The order of 2 forms of C₃H₅NO, by two-sided energy bounds

A. Acrylamide, C₃H₅NO, is the planar all-trans zigzag CH₂–CH–C(O)–NH₂, numbered 1 to 4 in that order, with O5 on C3. Its chain bonds lie in the yz plane at ±30° to +y, with the even atoms towards +z, and all its angles are 120°. It has C1–C2 = 1.34, C2–C3 = 1.50, C3–N4 = 1.36, C3–O5 = 1.22, C–H = 1.09 and N–H = 1.01 Å. Its state is the lowest ¹A′ in Cs, from π₁² π₂² π₃².
B. C₃H₅NO is the planar all-trans zigzag NH₂–CH–CH–CH–O, numbered 1 to 5 in that order. Its chain bonds lie in the yz plane at ±30° to +y, with the even atoms towards +z, and all its angles are 120°. It has N1–C2 = 1.36, C2–C3 = 1.37, C3–C4 = 1.45, C4–O5 = 1.22, N–H = 1.01 and C–H = 1.09 Å. Its state is the lowest ¹A′ in Cs, from π₁² π₂² π₃².

At each geometry Ĥ is the Coulomb Hamiltonian of 6 π electrons (32 more are frozen) in 5 orbitals: the highest occupied π orbitals of restricted Hartree–Fock in cc-pVDZ, and the virtual combinations that complete the STO-3G π space by largest overlap. Its rounded integrals define a finite-basis problem, not the continuum one. Bound the energy differences, in mEh, from k Lanczos steps on each Hartree–Fock (HF) determinant. Bounds are rounded outwards. Widths are taken from the printed bounds; other table entries, intermediate steps and diagnostics use unrounded values.

As exceptions, Ritz differences, bounds on differences and percentages based on them come from bounds that are already rounded. The percentage after “at least” is rounded down.

Count each spectrum from its own HF energy (−245.842 Eh for A), so that the first Lanczos element is a₁ = 0. Later diagonal elements are a_k, and off-diagonal ones b_k. β is the second level rounded down, proved by an untimed Cholesky factorization of the whole matrix with its lowest state lifted. Percentages are the largest uncertified weights of excitations.
form | HF energy | states | second level | β | largest part of b₁² | b₁ | a₂ | b₂
A | 0 | 50 | 51% π₂ → π₄ | 316 | 17% π₃² → π₄² | 198.69 | 934.24 | 354.85
B | 24.4475 | 50 | 88% π₃ → π₄ | 270 | 15% π₁ π₂ → π₄ π₅ | 198.82 | 917.21 | 314.52

The lowest Ritz value U is an upper bound, and Temple's U − σ²/(β − U) a lower one. Lehmann's, the best from the same moments, is the lowest level after adding the diagonal element that makes β an eigenvalue. Take k = 2. For A, U = 934.24/2 − √(934.24²/4 + 198.69²) ≈ −40.50, with the residual σ = 354.85×40.50/√(198.69² + 40.50²) = 70.87, so Temple gives −40.50 − 70.87²/356.50 ≈ −54.6. Lehmann's extra element is 316 + 354.85²/(934.24 − 316 + 198.69²/316) = 485.4, which gives −52.5. For B, U = 917.21/2 − √(917.21²/4 + 198.82²) ≈ −41.24, with the residual σ = 314.52×41.24/√(198.82² + 41.24²) = 63.88, so Temple gives −41.24 − 63.88²/311.24 ≈ −54.4. Lehmann's extra element is 270 + 314.52²/(917.21 − 270 + 198.82²/270) = 394.6, which gives −52.8.

To enclose the difference between B and A (uncertified, 24.01), start from that of the HF energies, add a bound on the first one's correlation energy, and subtract the opposite bound on the second's. The correlation energies shown use Lehmann's bound:
k | ms | correlation, A | correlation, B | Ritz difference (no bound) | Temple | Lehmann | width/difference
1 | 0.3 | [−125.0, 0] | [−146.5, 0] | 24.4 | [−122.1, 149.5] | [−122.1, 149.5] | 11
2 | 0.5 | [−52.5, −40.4] | [−52.8, −41.2] | 23.6 | [10.4, 37.9] | [12.0, 35.8] | 0.99
3 | 0.6 | [−46.6, −44.6] | [−47.2, −44.6] | 24.45 | [20.7, 27.2] | [21.8, 26.5] | 0.20
4 | 0.7 | [−45.79, −45.46] | [−46.33, −45.58] | 24.33 | [22.89, 24.79] | [23.57, 24.66] | 0.045
6 | 0.9 | [−45.689, −45.671] | [−46.130, −46.092] | 24.03 | [23.948, 24.067] | [23.988, 24.045] | 0.0024

Against the uncertified −45.684 and −46.121, the printed upper bounds at k = 4 are off by 0.224 and 0.541, which cancel to 0.317 in their difference. In the enclosure they add, along with Lehmann's 0.106 and 0.209, to 1.08 before its own rounding. The first row to prove that B lies above A is k = 2. Correlation within this space lowers the difference by at least 1.6%.

form | largest weights (uncertified) | correlation, k = 6 | above A | kJ/mol | CCSD(T), kJ/mol
A | 94% RHF and 1.6% π₃² → π₄² | [−45.689, −45.671] | 0 | 0 | 0
B | 94% RHF | [−46.130, −46.092] | [23.988, 24.045] | [62.98, 63.14] | 60.1

The last column, uncertified, correlates the valence electrons in all of cc-pVDZ. It puts B 4.7% below the middle of its interval.